# Anderson's bound from overlapping clusters, with boundary terms: 6 electrons in 5 orbitals of 2-azetidinone with its C2–N bond stretched to 2.00 Å

2-azetidinone (C₃H₅NO, SMILES O=C1CCN1, with its heavy atoms numbered from the left), with its C2–N bond stretched from 1.35 to 2.00 Å. Bond lengths in Å: O–C2 1.16; C2–C3 1.48. We keep 6 electrons in 5 atom-centred combinations of RHF/6-31G orbitals, and freeze the other 32. They are 1 = sp(C2→C3), 2 = sp(C3→C2), 3 = p(O), 4 = sp(C2→N), 5 = sp(N→C2). Only the Coulomb integrals (pp|qq) and the larger exchange integrals (pq|pq) are kept, and the mean field of the others is included in h. Off-diagonal elements of h that are smaller than 40 millihartree are dropped.

H = Σ h_pq E_pq + ½ Σ (pq|rs) (E_pq E_rs − δ_qr E_ps), where E_pq = a†_p↑ a_q↑ + a†_p↓ a_q↓. It is defined by these rounded integrals, in units of 5 millihartree, with h_pq = h_qp and (pq|rs) = (qp|rs) = (rs|pq). Any others are zero.
h11 = −538, h22 = −407, h33 = −474, h44 = −512, h55 = −389, h12 = −94, h13 = −21, h14 = −17, h15 = −16, h23 = 9, h34 = 36, h45 = −33
(11|11) = 169, (11|22) = 101, (11|33) = 68, (11|44) = 124, (11|55) = 59, (22|22) = 157, (22|33) = 45, (22|44) = 72, (22|55) = 50, (33|33) = 165, (33|44) = 74, (33|55) = 40, (44|44) = 141, (44|55) = 71, (55|55) = 148
(14|14) = 13

Proved bounds are rounded outwards, and the gaps between them come from the printed numbers. Means, estimates and other approximate numbers below are rounded one at a time, so a list of them can miss its exact total in the last digit, and one that shows as zero may just be small. The bounds and gains that are used to compare choices come from unrounded coefficients, so a proof with rounded ones can differ from them. Choices that are combined are tuned again together, so their gains do not simply add.

The aim is to bound the lowest energy E of 6 electrons from below. If H is a sum of terms H_c on small clusters, and each has the lowest level e_c, then every H_c − e_c is a sum of squares, and E ≥ Σ e_c. Let z1 = E_11 − 1 be the excess of electrons in orbital 1, S1 its spin, T12 = E_12 + E_21 a hop and P12 = (E_12² + E_21²)/2 a pair hop, and so on.

## A trial state

For an upper bound use a Gutzwiller state ψ. Start from the determinant with these molecular orbitals, given as unnormalized combinations of orbitals 1 to 5:
two electrons in each of (50, 49, 1, 4, 1), (3, −3, 50, −11, 6) and (2, −5, −1, 23, 50)
Expand it in occupations of the original orbitals, and multiply each term by g_p for every doubly occupied p, with g = (0.95, 0.75, 0.6, 0.95, 0.4).
Summing exactly over its determinants gives ⟨z⟩ ≈ (0.14, −0.07, 0.77, −0.07, 0.23) and E ≤ −1933.87.

## Making H short-ranged

Choose a few clusters so that every hop and exchange integral lies in one, preferring those whose couplings are strong and share an orbital: A = {1, 2, 3}, B = {1, 2, 4}, C = {1, 3, 4} and D = {1, 4, 5}. We allow at most four clusters of three orbitals, and stop sooner if an extra one would add little in that respect.
In terms of the z, H has the constant −1622.5, the linear terms −108 z1 − 60.5 z2 − 164.5 z3 − 107 z4 − 95 z5, and the repulsion ½ Σ J_pq z_p z_q, with J_pq = (pp|qq) − ½ (pq|pq) for p ≠ q and J_pp = (pp|pp). An exchange integral also contributes (pq|pq)(P_pq − 2 S_p·S_q). The repulsion reaches beyond the clusters, so split it into a part that fits inside them and a long-ranged part W(z) that is a sum of squares when the charges add up to zero. The more is kept inside, the less is lost with W. Tuned numerically for clusters that share each term equally, and rounded, the part inside is
9.1 z1² + 47.9 z2² + 61.9 z3² − 0.4 z4² + 54.5 z5² − 4.9 z1 z2 − 27.9 z1 z3 − 28.7 z1 z4 − 35.8 z1 z5 − 6.1 z2 z3 − 29.4 z2 z4 − 17.4 z3 z4 − 19.3 z4 z5
Exact elimination shows that the rest, W, is nonnegative for charges that add up to zero. So W(z − m) ≥ 0 for m = (0.2, −0.1, 0.8, −0.1, 0.2), which is near ⟨z⟩ and has the same sum as z. Dropping that square leaves W(z) − W(z − m), which has at most a constant and terms that are linear in z. Since Σ z = 1, we can also take a tuned chemical potential μ = −10 from every linear term and put it in the constant, which matters because the number of electrons in a cluster is not fixed. Then
H ≥ −1657.797 + 2.63 z1 + 5.3 z2 − 108.61 z3 − 0.9 z4 − 40.27 z5 + 9.1 z1² + 47.9 z2² + 61.9 z3² − 0.4 z4² + 54.5 z5² − 4.9 z1 z2 − 27.9 z1 z3 − 28.7 z1 z4 − 35.8 z1 z5 − 6.1 z2 z3 − 29.4 z2 z4 − 17.4 z3 z4 − 19.3 z4 z5 − 94 T12 − 21 T13 − 17 T14 − 26 S1·S4 + 13 P14 − 16 T15 + 9 T23 + 36 T34 − 33 T45

## Equal shares

Divide each term about equally among the clusters that contain it:
HA = 0.7 z1 + 2.6 z2 − 54.3 z3 + 2.3 z1² + 23.9 z2² + 30.9 z3² − 2.5 z1 z2 − 47 T12 − 13.9 z1 z3 − 10.5 T13 − 6.1 z2 z3 + 9 T23
HB = 0.7 z1 + 2.7 z2 − 0.3 z4 + 2.3 z1² + 24 z2² − 0.1 z4² − 2.4 z1 z2 − 47 T12 − 9.6 z1 z4 − 5.7 T14 − 8.7 S1·S4 + 4.3 P14 − 29.4 z2 z4
HC = 0.7 z1 − 54.31 z3 − 0.3 z4 + 2.3 z1² + 31 z3² − 0.1 z4² − 14 z1 z3 − 10.5 T13 − 9.6 z1 z4 − 5.7 T14 − 8.7 S1·S4 + 4.3 P14 − 17.4 z3 z4 + 36 T34
HD = 0.53 z1 − 0.3 z4 − 40.27 z5 + 2.2 z1² − 0.2 z4² + 54.5 z5² − 9.5 z1 z4 − 5.6 T14 − 8.6 S1·S4 + 4.4 P14 − 35.8 z1 z5 − 16 T15 − 19.3 z4 z5 − 33 T45

| cluster | lowest level, rounded down, with its three best numbers of electrons |
| --- | --- |
| A | −82.13 with 3 (doublet); −109.55 with 4 (singlet); −70.06 with 5 (doublet) |
| B | −83.16 with 2 (singlet); −81.31 with 3 (doublet); −83.09 with 4 (singlet) |
| C | −66.54 with 3 (doublet); −70.28 with 4 (singlet); −64.17 with 5 (doublet) |
| D | −48 with 3 (doublet); −48.21 with 4 (singlet); −48.14 with 6 (singlet) |

So E ≥ −1657.797 − 109.55 − 83.16 − 70.28 − 48.21 = −1968.997.

## Where the clusters disagree

The bound can be low because we dropped a square, or because the separate ground states of the clusters fail to fit together into one state of all the electrons. To fit, they must at least agree about the orbitals that they share. We compare seven types of operator on those orbitals: charges, squared charges, products of charges, hops, spin couplings, pair hops and hops times charges, by which we mean (z_p + z_q) T_pq. Here are the means in those ground states, for up to three operators of each type, on which they differ most.

| operator | in each cluster | in ψ |
| --- | --- | --- |
| z1 | 0.11 in A, 0.16 in B, 0.65 in C, 0.96 in D | 0.14 |
| z3 | 0.94 in A, 0.45 in C | 0.77 |
| z4 | −0.98 in B, −0.11 in C, −0.29 in D | −0.07 |
| z1² | 0.44 in A, 0.45 in B, 0.68 in C, 0.96 in D | 0.44 |
| z3² | 0.94 in A, 0.53 in C | 0.78 |
| z4² | 0.99 in B, 0.45 in C, 0.40 in D | 0.37 |
| z1 z2 | −0.40 in A, −0.44 in B | −0.39 |
| (z1 + z2) T12 | 0.06 in A, −0.01 in B | 0.06 |
| z1 z3 | 0.07 in A, 0.23 in C | 0.09 |
| T13 | 0.48 in A, 0.84 in C | 0.37 |
| S1·S3 | −0.02 in A, −0.09 in C | −0.01 |
| P13 | 0.02 in A, 0.05 in C | 0.01 |
| (z1 + z3) T13 | 0.28 in A, 0.53 in C | 0.20 |
| z1 z4 | −0.17 in B, −0.25 in C, −0.31 in D | −0.02 |
| T14 | 0.26 in B, 1.22 in C, −0.43 in D | 0.22 |
| S1·S4 | 0.00 in B, −0.15 in C, −0.02 in D | 0.00 |
| P14 | −0.01 in B, 0.13 in C, −0.02 in D | 0.00 |
| (z1 + z4) T14 | −0.14 in B, 0.41 in C, −0.17 in D | −0.02 |

Adding x times an operator to one cluster and taking it from another leaves the sum unchanged. To first order it raises the bound by x times the difference of the means, so it should be added where its mean is larger. But that holds only until another level of a cluster becomes its lowest, which can be almost at once, as tuning μ tends to leave two levels nearly tied. So the means are only a guide. Even operators that aren't in H can be moved.

Here is the bound when some types of operator may be moved in the best way, with μ and the split of the repulsion tuned again each time (computed, not proved). With exactly equal shares it is about −1968.65, and all the types together would give about −1939.05. To find which of them matter, add them one at a time, best first. Stop at four, or once all the rest would gain less than 1 millihartree or 8% of the remaining gap to the upper bound. Besides rounding, two things can make a proof fall short of these bounds: its tuning favours small coefficients, and leaves W a safety margin.

Alone: charges, −1950.10; squared charges, −1957.12; products of charges, −1966.70; hops, −1964.48; spin couplings, −1964.90; pair hops, −1967.93; hops times charges, −1964.21. Take the charges.

Adding next: squared charges, −1949.04; products of charges, −1949.63; hops, −1943.42; spin couplings, −1948.67; pair hops, −1948.81; hops times charges, −1949.79. Take the hops.

Adding next: squared charges, −1941.28; products of charges, −1942.58; spin couplings, −1942.88; pair hops, −1943.03; hops times charges, −1943.05. Take the squared charges.

Adding next: products of charges, −1940.71; spin couplings, −1940.44; pair hops, −1940.88; hops times charges, −1940.32. Take the hops times charges.

## A second bound

Tuned again for that choice, and rounded, the part inside is
17.9 z1² + 38.1 z2² + 52.1 z3² + 26.8 z4² + 64.3 z5² − 5.9 z1 z2 − 28.9 z1 z3 + 7.4 z1 z4 − 17.1 z1 z5 − 25.7 z2 z3 − 12 z2 z4 + 17.7 z4 z5
Exact elimination shows that the new W is also nonnegative for charges that add up to zero. With the same m, and μ = 13.5,
H ≥ −1640.155 − 23.82 z1 − 2.54 z2 − 116.45 z3 − 45.76 z4 − 67.73 z5 + 17.9 z1² + 38.1 z2² + 52.1 z3² + 26.8 z4² + 64.3 z5² − 5.9 z1 z2 − 28.9 z1 z3 + 7.4 z1 z4 − 17.1 z1 z5 − 25.7 z2 z3 − 12 z2 z4 + 17.7 z4 z5 − 94 T12 − 21 T13 − 17 T14 − 26 S1·S4 + 13 P14 − 16 T15 + 9 T23 + 36 T34 − 33 T45

Letting the charges, hops, squared charges and hops times charges move, and rounding, gives
HA = −2.1 z1 + 14.4 z2 − 1.4 z3 + 4.9 z1² + 15.5 z2² + 2.9 z3² − 3 z1 z2 − 36.8 T12 + 16.6(z1 + z2) T12 − 14.4 z1 z3 − 7.2 T13 + 0.6(z1 + z3) T13 − 25.7 z2 z3 + 9 T23
HB = −30.5 z1 − 16.94 z2 + 0.2 z4 + 9.4 z1² + 22.6 z2² + 1.3 z4² − 2.9 z1 z2 − 57.2 T12 − 16.6(z1 + z2) T12 + 2.5 z1 z4 − 7.8 T14 − 8.7 S1·S4 + 4.3 P14 − 0.9(z1 + z4) T14 − 12 z2 z4
HC = 9.9 z1 − 115.05 z3 − 13.3 z4 + 1.4 z1² + 49.2 z3² + 3.7 z4² − 14.5 z1 z3 − 13.8 T13 − 0.6(z1 + z3) T13 + 2.5 z1 z4 + 3.2 T14 − 8.7 S1·S4 + 4.3 P14 − 3.3(z1 + z4) T14 + 36 T34
HD = −1.12 z1 − 32.66 z4 − 67.73 z5 + 2.2 z1² + 21.8 z4² + 64.3 z5² + 2.4 z1 z4 − 12.4 T14 − 8.6 S1·S4 + 4.4 P14 + 4.2(z1 + z4) T14 − 17.1 z1 z5 − 16 T15 + 17.7 z4 z5 − 33 T45

| cluster | lowest level, rounded down, with its three best numbers of electrons |
| --- | --- |
| A | −65.79 with 1 (doublet); −65.82 with 3 (doublet); −65.79 with 4 (singlet) |
| B | −100.32 with 2 (singlet); −100.33 with 3 (doublet); −100.28 with 4 (singlet) |
| C | −86.91 with 2 (singlet); −86.95 with 4 (singlet); −86.92 with 5 (doublet) |
| D | −47.32 with 2 (singlet); −47.29 with 3 (doublet); −47.3 with 5 (doublet) |

So E ≥ −1640.155 − 65.82 − 100.33 − 86.95 − 47.32 = −1940.575.

The lower bound is at most 6.71 below the upper bound. Evaluating each nonnegative part in ψ shows where that slack lies.

| part | slack |
| --- | --- |
| the dropped square W(z − m) | 0.09 |
| cluster A, above its lowest level | 2.02 |
| cluster B, above its lowest level | 1.78 |
| cluster C, above its lowest level | 1.66 |
| cluster D, above its lowest level | 1.15 |
| rounding of the total and of the rows above | 0.01 |

## Result

So, rounding outwards, −1940.58 ≤ E ≤ −1933.87 is proved for this Hamiltonian. The window is 6.71 wide (about 34 millihartree). Diagonalizing in floating point gives E ≈ −1934.72, which isn't part of the proof.

# The same method for 7 electrons in 7 orbitals of the radical cation of pyrrolidine with its N–H12 bond stretched to 1.20 Å

C₄H₉N⁺, the radical cation of pyrrolidine (SMILES C1CCNC1, with its heavy atoms numbered from the left), with its N–H12 bond stretched from 1.01 to 1.20 Å. Bond lengths in Å: C3–H10, C5–H14 1.10. We keep 7 electrons in 7 atom-centred combinations of ROHF/6-31G orbitals of the doublet, and freeze the other 32. They are 1 = sp(N→H12), 2 = s(H12), 3 = sp(C3→H10), 4 = s(H10), 5 = sp(C5→H14), 6 = s(H14), 7 = p(N). Only the Coulomb integrals (pp|qq) and the larger exchange integrals (pq|pq) are kept, and the mean field of the others is included in h. Off-diagonal elements of h that are smaller than 40 millihartree are dropped.

H = Σ h_pq E_pq + ½ Σ (pq|rs) (E_pq E_rs − δ_qr E_ps), where E_pq = a†_p↑ a_q↑ + a†_p↓ a_q↓. It is defined by these rounded integrals, in units of 5 millihartree, with h_pq = h_qp and (pq|rs) = (qp|rs) = (rs|pq). Any others are zero.
h11 = −667, h22 = −471, h33 = −490, h44 = −399, h55 = −490, h66 = −399, h77 = −599, h12 = −66, h13 = −8, h15 = −8, h34 = −80, h37 = 18, h56 = −80, h57 = −18
(11|11) = 183, (11|22) = 96, (11|33) = 62, (11|44) = 47, (11|55) = 62, (11|66) = 47, (11|77) = 133, (22|22) = 152, (22|33) = 44, (22|44) = 39, (22|55) = 44, (22|66) = 39, (22|77) = 72, (33|33) = 161, (33|44) = 99, (33|55) = 39, (33|66) = 30, (33|77) = 64, (44|44) = 164, (44|55) = 30, (44|66) = 25, (44|77) = 47, (55|55) = 161, (55|66) = 99, (55|77) = 64, (66|66) = 164, (66|77) = 47, (77|77) = 130
(17|17) = 14

The aim is to bound the lowest energy E of 7 electrons from below.

## A trial state

For an upper bound use a Gutzwiller state ψ. Start from the determinant with these molecular orbitals, given as unnormalized combinations of orbitals 1 to 7:
two electrons in each of (50, 38, 1, −1, 1, −1, 0), (1, −1, 50, 46, 1, 1, −13) and (1, −1, 1, 1, 50, 46, 13)
one up electron in (0, 0, 5, 9, −5, −9, 50)
Expand it in occupations of the original orbitals, and multiply each term by g_p for every doubly occupied p, with g = (0.9, 0.7, 0.95, 0.7, 0.95, 0.7, 0.65).
Summing exactly over its determinants gives ⟨z⟩ ≈ (0.30, −0.30, 0.17, −0.18, 0.17, −0.18, 0.03) and E ≤ −2680.33.

## Making H short-ranged

Choose a few clusters so that every hop and exchange integral lies in one, preferring those whose couplings are strong and share an orbital: A = {1, 2, 7}, B = {1, 3, 4}, C = {1, 5, 6}, D = {3, 4, 7} and F = {5, 6, 7}. We allow at most five clusters of three orbitals, and stop sooner if an extra one would add little in that respect.
In terms of the z, H has the constant −2293, the linear terms −135.5 z1 − 61 z2 − 71.5 z3 − 30 z4 − 71.5 z5 − 30 z6 − 114 z7, and the repulsion ½ Σ J_pq z_p z_q, with J_pq = (pp|qq) − ½ (pq|pq) for p ≠ q and J_pp = (pp|pp). An exchange integral also contributes (pq|pq)(P_pq − 2 S_p·S_q). The repulsion reaches beyond the clusters, so split it into a part that fits inside them and a long-ranged part W(z) that is a sum of squares when the charges add up to zero. Tuned numerically for clusters that share each term equally, and rounded, the part inside is
32 z1² + 49.5 z2² + 61 z3² + 69.5 z4² + 61 z5² + 69.5 z6² + 8.7 z7² + 10.1 z1 z2 − 15.3 z1 z3 − 24.9 z1 z4 − 15.3 z1 z5 − 24.9 z1 z6 + 11.8 z1 z7 − 8.9 z2 z7 + 69 z3 z4 − 11.7 z3 z7 − 19.9 z4 z7 + 69 z5 z6 − 11.7 z5 z7 − 19.9 z6 z7
Exact elimination shows that the rest, W, is nonnegative for charges that add up to zero. So W(z − m) ≥ 0 for m = (0.3, −0.3, 0.2, −0.2, 0.2, −0.2, 0), which is near ⟨z⟩ and has the same sum as z. Dropping that square leaves W(z) − W(z − m), which has at most a constant and terms that are linear in z. Since Σ z = 0, we can also take a tuned chemical potential μ = −87.1 from every linear term and put it in the constant, which matters because the number of electrons in a cluster is not fixed. Then
H ≥ −2293.377 − 36.31 z1 + 37.97 z2 + 29.19 z3 + 68.97 z4 + 29.19 z5 + 68.97 z6 − 13.39 z7 + 32 z1² + 49.5 z2² + 61 z3² + 69.5 z4² + 61 z5² + 69.5 z6² + 8.7 z7² + 10.1 z1 z2 − 15.3 z1 z3 − 24.9 z1 z4 − 15.3 z1 z5 − 24.9 z1 z6 + 11.8 z1 z7 − 8.9 z2 z7 + 69 z3 z4 − 11.7 z3 z7 − 19.9 z4 z7 + 69 z5 z6 − 11.7 z5 z7 − 19.9 z6 z7 − 66 T12 − 8 T13 − 8 T15 − 28 S1·S7 + 14 P17 − 80 T34 + 18 T37 − 80 T56 − 18 T57

## Equal shares

Divide each term about equally among the clusters that contain it:
HA = −12.1 z1 + 37.97 z2 − 4.5 z7 + 10.7 z1² + 49.5 z2² + 2.9 z7² + 10.1 z1 z2 − 66 T12 + 11.8 z1 z7 − 28 S1·S7 + 14 P17 − 8.9 z2 z7
HB = −12.1 z1 + 14.6 z3 + 34.5 z4 + 10.7 z1² + 30.5 z3² + 34.8 z4² − 15.3 z1 z3 − 8 T13 − 24.9 z1 z4 + 34.5 z3 z4 − 40 T34
HC = −12.11 z1 + 14.6 z5 + 34.5 z6 + 10.6 z1² + 30.5 z5² + 34.8 z6² − 15.3 z1 z5 − 8 T15 − 24.9 z1 z6 + 34.5 z5 z6 − 40 T56
HD = 14.59 z3 + 34.47 z4 − 4.5 z7 + 30.5 z3² + 34.7 z4² + 2.9 z7² + 34.5 z3 z4 − 40 T34 − 11.7 z3 z7 + 18 T37 − 19.9 z4 z7
HF = 14.59 z5 + 34.47 z6 − 4.39 z7 + 30.5 z5² + 34.7 z6² + 2.9 z7² + 34.5 z5 z6 − 40 T56 − 11.7 z5 z7 − 18 T57 − 19.9 z6 z7

| cluster | lowest level, rounded down, with its three best numbers of electrons |
| --- | --- |
| A | −115.07 with 2 (singlet); −116.29 with 3 (doublet); −113.23 with 4 (singlet) |
| B | −51.34 with 2 (singlet); −68.63 with 3 (doublet); −68.62 with 4 (singlet) |
| C | −51.41 with 2 (singlet); −68.63 with 3 (doublet); −68.73 with 4 (singlet) |
| D | −72.91 with 2 (singlet); −72.95 with 3 (doublet); −71.74 with 4 (singlet) |
| F | −72.99 with 2 (singlet); −72.94 with 3 (doublet); −71.63 with 4 (singlet) |

So E ≥ −2293.377 − 116.29 − 68.63 − 68.73 − 72.95 − 72.99 = −2692.967.

## Where the clusters disagree

The bound can be low because we dropped a square, or because the separate ground states of the clusters fail to fit together into one state of all the electrons. Here are the means in those ground states, for up to three operators of each type, on which they differ most.

| operator | in each cluster | in ψ |
| --- | --- | --- |
| z1 | 0.25 in A, 0.01 in B, 0.99 in C | 0.30 |
| z6 | −0.08 in C, −0.38 in F | −0.18 |
| z7 | 0.00 in A, 0.06 in D, −0.76 in F | 0.03 |
| z1² | 0.45 in A, 0.01 in B, 0.99 in C | 0.46 |
| z6² | 0.41 in C, 0.51 in F | 0.42 |
| z7² | 0.00 in A, 0.08 in D, 0.77 in F | 0.04 |
| z3 z4 | −0.42 in B, −0.39 in D | −0.41 |
| T34 | 1.92 in B, 1.84 in D | 1.91 |
| S3·S4 | −0.42 in B, −0.39 in D | −0.42 |
| P34 | 0.39 in B, 0.36 in D | 0.37 |
| (z3 + z4) T34 | −0.01 in B, −0.06 in D | −0.02 |
| z5 z6 | −0.41 in C, −0.36 in F | −0.41 |
| T56 | 1.95 in C, 1.67 in F | 1.91 |
| S5·S6 | −0.44 in C, −0.30 in F | −0.42 |
| P56 | 0.40 in C, 0.28 in F | 0.37 |
| (z5 + z6) T56 | 0.01 in C, −0.22 in F | −0.02 |

Here is the bound when some types of operator may be moved in the best way, with μ and the split of the repulsion tuned again each time (computed, not proved). With exactly equal shares it is about −2692.79, and all the types together would give about −2687.24.

Alone: charges, −2688.23; squared charges, −2691.65; products of charges, −2692.66; hops, −2690.79; spin couplings, −2691.90; pair hops, −2692.40; hops times charges, −2690.49. Take the charges.

Adding next: squared charges, −2688.01; products of charges, −2688.18; hops, −2687.94; spin couplings, −2688.15; pair hops, −2688.19; hops times charges, −2688.17. Take the hops.

Adding next: squared charges, −2687.54; products of charges, −2687.72; spin couplings, −2687.53; pair hops, −2687.55; hops times charges, −2687.90. Take the spin couplings.

## A second bound

Tuned again for that choice, and rounded, the part inside is
5.4 z1² + 26.5 z2² + 61 z3² + 69.5 z4² + 61 z5² + 69.5 z6² + 4.8 z7² − 39.4 z1 z2 − 19.4 z1 z3 − 28.4 z1 z4 − 19.4 z1 z5 − 28.4 z1 z6 + 3.4 z1 z7 − 13.4 z2 z7 + 69 z3 z4 − 15.6 z3 z7 − 24.3 z4 z7 + 69 z5 z6 − 15.6 z5 z7 − 24.3 z6 z7
Exact elimination shows that the new W is also nonnegative for charges that add up to zero. With the same m, and μ = −85.6,
H ≥ −2293.458 − 36.46 z1 + 37.52 z2 + 28.92 z3 + 68.52 z4 + 28.92 z5 + 68.52 z6 − 13.92 z7 + 5.4 z1² + 26.5 z2² + 61 z3² + 69.5 z4² + 61 z5² + 69.5 z6² + 4.8 z7² − 39.4 z1 z2 − 19.4 z1 z3 − 28.4 z1 z4 − 19.4 z1 z5 − 28.4 z1 z6 + 3.4 z1 z7 − 13.4 z2 z7 + 69 z3 z4 − 15.6 z3 z7 − 24.3 z4 z7 + 69 z5 z6 − 15.6 z5 z7 − 24.3 z6 z7 − 66 T12 − 8 T13 − 8 T15 − 28 S1·S7 + 14 P17 − 80 T34 + 18 T37 − 80 T56 − 18 T57

Letting the charges, hops and spin couplings move, and rounding, gives
HA = −29.9 z1 + 37.52 z2 − 6.5 z7 + 1.8 z1² + 26.5 z2² + 1.6 z7² − 39.4 z1 z2 − 66 T12 + 3.4 z1 z7 − 28 S1·S7 + 14 P17 − 13.4 z2 z7
HB = −3.3 z1 + 14.5 z3 + 29.8 z4 + 1.8 z1² + 30.5 z3² + 34.8 z4² − 19.4 z1 z3 − 8 T13 − 28.4 z1 z4 + 34.5 z3 z4 − 27.4 T34 − 12.7 S3·S4
HC = −3.26 z1 + 14.5 z5 + 29.8 z6 + 1.8 z1² + 30.5 z5² + 34.8 z6² − 19.4 z1 z5 − 8 T15 − 28.4 z1 z6 + 34.5 z5 z6 − 27.4 T56 − 12.7 S5·S6
HD = 14.42 z3 + 38.72 z4 − 3.7 z7 + 30.5 z3² + 34.7 z4² + 1.6 z7² + 34.5 z3 z4 − 52.6 T34 + 12.7 S3·S4 − 15.6 z3 z7 + 18 T37 − 24.3 z4 z7
HF = 14.42 z5 + 38.72 z6 − 3.72 z7 + 30.5 z5² + 34.7 z6² + 1.6 z7² + 34.5 z5 z6 − 52.6 T56 + 12.7 S5·S6 − 15.6 z5 z7 − 18 T57 − 24.3 z6 z7

| cluster | lowest level, rounded down, with its three best numbers of electrons |
| --- | --- |
| A | −110.84 with 2 (singlet); −113.1 with 3 (doublet); −113.14 with 4 (singlet) |
| B | −38.27 with 2 (singlet); −38.3 with 3 (doublet); −38.34 with 4 (singlet) |
| C | −38.3 with 2 (singlet); −38.3 with 3 (doublet); −38.3 with 4 (singlet) |
| D | −102.24 with 2 (singlet); −102.21 with 3 (doublet); −102.18 with 4 (singlet) |
| F | −102.22 with 2 (singlet); −102.21 with 3 (doublet); −102.2 with 4 (singlet) |

So E ≥ −2293.458 − 113.14 − 38.34 − 38.3 − 102.24 − 102.22 = −2687.698.

The lower bound is at most 7.37 below the upper bound.

| part | slack |
| --- | --- |
| the dropped square W(z − m) | 1.71 |
| cluster A, above its lowest level | 0.89 |
| cluster B, above its lowest level | 1.69 |
| cluster C, above its lowest level | 1.66 |
| cluster D, above its lowest level | 0.72 |
| cluster F, above its lowest level | 0.70 |

## Result

So, rounding outwards, −2687.70 ≤ E ≤ −2680.33 is proved for this Hamiltonian. The window is 7.37 wide (about 37 millihartree). Diagonalizing in floating point gives E ≈ −2681.37, which isn't part of the proof.